Where Temple's bound loses for ¹Σ⁺, ³Σ⁺ and ³Π in Li₂He₂⁸⁺ (line, R = 1 bohr)

Two electrons move in the continuum around fixed nuclei: Li(1), Li(2), He(1) and He(2) lie on a line in that order, with spacing R, where R = 1. In atomic units Ĥ = h₁ + h₂ + 1/r₁₂, with h = −∇²/2 − 3/r_Li(1) − 3/r_Li(2) − 2/r_He(1) − 2/r_He(2). Energies omit the nuclear repulsion, 4/1 + 6/1 + 9/1 + 2·6/2 + 6/3 = 27. The point group is C∞v, of whose rotations about the z axis only multiples of 45° are used to sort the states. In each of the sectors ¹Σ⁺ (totally symmetric), ³Σ⁺ and ³Π (transforming like x), the levels are E₀ ≤ E₁ ≤ …, with each multiplet counted once. How is a trial function's residual spread over kinetic energy, and what does weighting it gain?

Bounds are rounded outwards (lower ones and ρ down, upper ones up), and gaps and percentages come from the printed numbers. Gaps, w and w·m are rounded up, and shares of ‖r‖² down.

Certified lower bounds on the levels of h include −10.725 (1σ), −8.779 (2σ), −7.587 (3σ), −5.713 (1π) and −4.507 (2π). Their sums bound the levels of Ĥ, as the repulsion is positive. Bazley's projection, 1/r₁₂ ≥ (Q r₁₂ Q)⁻¹ with Q spanned by the pairs of 39 orbitals, restores part of it:

sector | some low configurations without repulsion | Bazley's E₀ ≥ | Bazley's E₁ ≥
¹Σ⁺ | (1σ)² −21.450, 1σ 2σ −19.504, 1σ 3σ −18.312 | −19.990 | −18.240
³Σ⁺ | 1σ 2σ −19.504, 1σ 3σ −18.312, 2σ 3σ −16.366 | −18.649 | −17.545
³Π | 1σ 1π −16.438, 1σ 2π −15.232, 2σ 1π −14.492 | −15.574 | −14.563

For a normalized ψ of K symmetrized correlated Gaussians, λ = ⟨Ĥ⟩ is an upper bound and r = (Ĥ − λ)ψ is the residual. If λ < ρ ≤ E₁, then (Ĥ − E₀)(Ĥ − ρ) ≥ 0, which gives Temple's E₀ ≥ λ − ‖r‖²/(ρ − λ). Even with half its kinetic energy, h is certified to stay above −17.1. So with T the electrons' kinetic energy and any s > 0, Ĥ + c ≥ (T + s)/2 for c = 34.2 + s/2. Dividing the product by Ĥ + c discounts the residual's short wavelengths, and gives the weighted bound E₀ ≥ λ − μ(ρ + c)/(ρ − λ) for a certified μ ≥ 2⟨r|(T + s)⁻¹|r⟩. Both norms are rounded up far enough to cover the rounding of λ.

Both norms come from m(t) = ⟨r|exp(−tT)|r⟩, in which kinetic energies above about 1/t are damped: ‖r‖² = m(0), and μ must be at least 2∫exp(−st)m(t)dt over t > 0. That integrand is convex, so trapezoids overestimate it, and any μ ≥ Σ w·m will do. The weight w is exp(−st) times the lengths of the intervals beside t, with 2/s for the unbounded one. Each sector's first table has m for several bases, and that sum for the largest, all rounded up. Its second compares some smaller bases' gaps with their error, estimated by the height δ of their λ above the best one.

¹Σ⁺ has ρ = −18.24, s = 5 and c = 36.7:

t | m, K = 16 | m, K = 64 | m, K = 256 | w | w·m
0 | 22.2 | 4.97 | 0.784 | 5.00×10⁻⁶ | 3.92×10⁻⁶
5×10⁻⁶ | not computed | not computed | 0.0702 | 2.00×10⁻⁵ | 1.41×10⁻⁶
2×10⁻⁵ | not computed | not computed | 0.0271 | 9.50×10⁻⁵ | 2.58×10⁻⁶
0.0001 | not computed | 0.647 | 0.00778 | 0.000480 | 3.74×10⁻⁶
0.0005 | 6.32 | 0.226 | 0.00205 | 0.00190 | 3.90×10⁻⁶
0.002 | 2.32 | 0.0784 | 0.000666 | 0.00941 | 6.27×10⁻⁶
0.01 | 0.617 | 0.0197 | 0.000155 | 0.0457 | 7.09×10⁻⁶
0.05 | 0.115 | 0.00308 | 1.82×10⁻⁵ | 0.148 | 2.70×10⁻⁶
0.2 | 0.0129 | 0.000342 | 1.54×10⁻⁶ | 0.203 | 3.13×10⁻⁷

The sum is at most 3.20×10⁻⁵. With μ = 3.20×10⁻⁵ and λ = −19.894039 the gap is 3.20×10⁻⁵·18.46/1.654039 ≤ 0.000358, against Temple's 0.784/1.654039 ≤ 0.474. So E₀ ∈ [−19.894397, −19.894039].

K | λ | δ | ‖r‖² | μ | Temple gap/δ | weighted gap/δ
2 | −19.094 | 0.800 | 41.7 | 0.916 | 61 | 25
4 | −19.526 | 0.368 | 41.2 | 0.620 | 87 | 24
8 | −19.760 | 0.134 | 30.0 | 0.243 | 147 | 22
16 | −19.852 | 0.0420 | 22.2 | 0.0931 | 328 | 25
64 | −19.8928 | 0.00124 | 4.97 | 0.00341 | 2425 | 31

³Σ⁺ has ρ = −17.545, s = 5 and c = 36.7:

t | m, K = 16 | m, K = 64 | m, K = 256 | w | w·m
0 | 21.8 | 6.29 | 0.988 | 5.00×10⁻⁶ | 4.94×10⁻⁶
5×10⁻⁶ | not computed | not computed | 0.0743 | 2.00×10⁻⁵ | 1.49×10⁻⁶
2×10⁻⁵ | not computed | not computed | 0.0306 | 9.50×10⁻⁵ | 2.91×10⁻⁶
0.0001 | not computed | 0.824 | 0.00949 | 0.000480 | 4.56×10⁻⁶
0.0005 | 6.19 | 0.266 | 0.00269 | 0.00190 | 5.12×10⁻⁶
0.002 | 2.55 | 0.0981 | 0.000942 | 0.00941 | 8.87×10⁻⁶
0.01 | 0.666 | 0.0246 | 0.000244 | 0.0457 | 1.12×10⁻⁵
0.05 | 0.124 | 0.00376 | 2.71×10⁻⁵ | 0.148 | 4.02×10⁻⁶
0.2 | 0.0159 | 0.000415 | 2.20×10⁻⁶ | 0.203 | 4.47×10⁻⁷

The sum is at most 4.36×10⁻⁵. With μ = 4.36×10⁻⁵ and λ = −18.624899 the gap is 4.36×10⁻⁵·19.155/1.079899 ≤ 0.000774, against Temple's 0.988/1.079899 ≤ 0.915. So E₀ ∈ [−18.625673, −18.624899].

K | λ | δ | ‖r‖² | μ | Temple gap/δ | weighted gap/δ
4 | −18.217 | 0.408 | 45.5 | 0.613 | 166 | 43
8 | −18.447 | 0.178 | 34.0 | 0.302 | 212 | 36
16 | −18.573 | 0.0519 | 21.8 | 0.0991 | 409 | 36
32 | −18.613 | 0.0119 | 12.7 | 0.0248 | 999 | 37
64 | −18.6233 | 0.00160 | 6.29 | 0.00423 | 3646 | 47

³Π has ρ = −14.563, s = 10 and c = 39.2 (its Gaussians also reach ³Φ, which Bazley's bound puts above −13.145):

t | m, K = 16 | m, K = 64 | m, K = 256 | w | w·m
0 | 11.0 | 3.24 | 0.683 | 2.00×10⁻⁵ | 1.37×10⁻⁵
2×10⁻⁵ | not computed | not computed | 0.0374 | 0.000100 | 3.74×10⁻⁶
0.0001 | not computed | 0.401 | 0.0132 | 0.000480 | 6.34×10⁻⁶
0.0005 | 2.69 | 0.146 | 0.00486 | 0.00190 | 9.24×10⁻⁶
0.002 | 1.01 | 0.0567 | 0.00221 | 0.00932 | 2.06×10⁻⁵
0.01 | 0.372 | 0.0175 | 0.000731 | 0.0435 | 3.18×10⁻⁵
0.05 | 0.0841 | 0.00322 | 0.000132 | 0.116 | 1.54×10⁻⁵
0.2 | 0.0119 | 0.000333 | 1.63×10⁻⁵ | 0.0474 | 7.73×10⁻⁷

The sum is at most 0.000102. With μ = 0.000102 and λ = −15.55306 the gap is 0.000102·24.637/0.99006 ≤ 0.00254, against Temple's 0.683/0.99006 ≤ 0.690. So E₀ ∈ [−15.55560, −15.55306].

K | λ | δ | ‖r‖² | μ | Temple gap/δ | weighted gap/δ
2 | −15.016 | 0.537 | 23.8 | 0.433 | 98 | 44
4 | −15.290 | 0.263 | 22.3 | 0.305 | 117 | 39
8 | −15.464 | 0.0891 | 14.7 | 0.115 | 183 | 35
16 | −15.525 | 0.0281 | 11.0 | 0.0466 | 407 | 42

At most 2.72 m(t) of ‖r‖² can lie at kinetic energies T < 1/t, so the rest lies higher. That share is shown for the largest basis, using a lower bound on its ‖r‖². The table also gives the factors by which the error and the two norms fall as K grows, and the enclosure's width relative to the ionization energy (the ion's ground energy, from a separate trial function, less this level's upper bound: −10.719 + 19.894 = 9.175 for ¹Σ⁺, −10.719 + 18.624 = 7.905 for ³Σ⁺, −10.719 + 15.553 = 4.834 for ³Π).

sector | share of ‖r‖² | K | δ falls by | μ by | ‖r‖² by | width | seconds for the largest basis
¹Σ⁺ | 1 − 2.72·0.0702/0.783 ≥ 75% at T > 200000 | 8 → 64 | 108 | 71 | 6.0 | 0.0039% | 47
³Σ⁺ | 1 − 2.72·0.0743/0.987 ≥ 79% at T > 200000 | 16 → 64 | 32 | 23 | 3.5 | 0.0098% | 44
³Π | 1 − 2.72·0.0374/0.680 ≥ 85% at T > 50000 | 4 → 16 | 9.4 | 6.5 | 2.0 | 0.053% | 68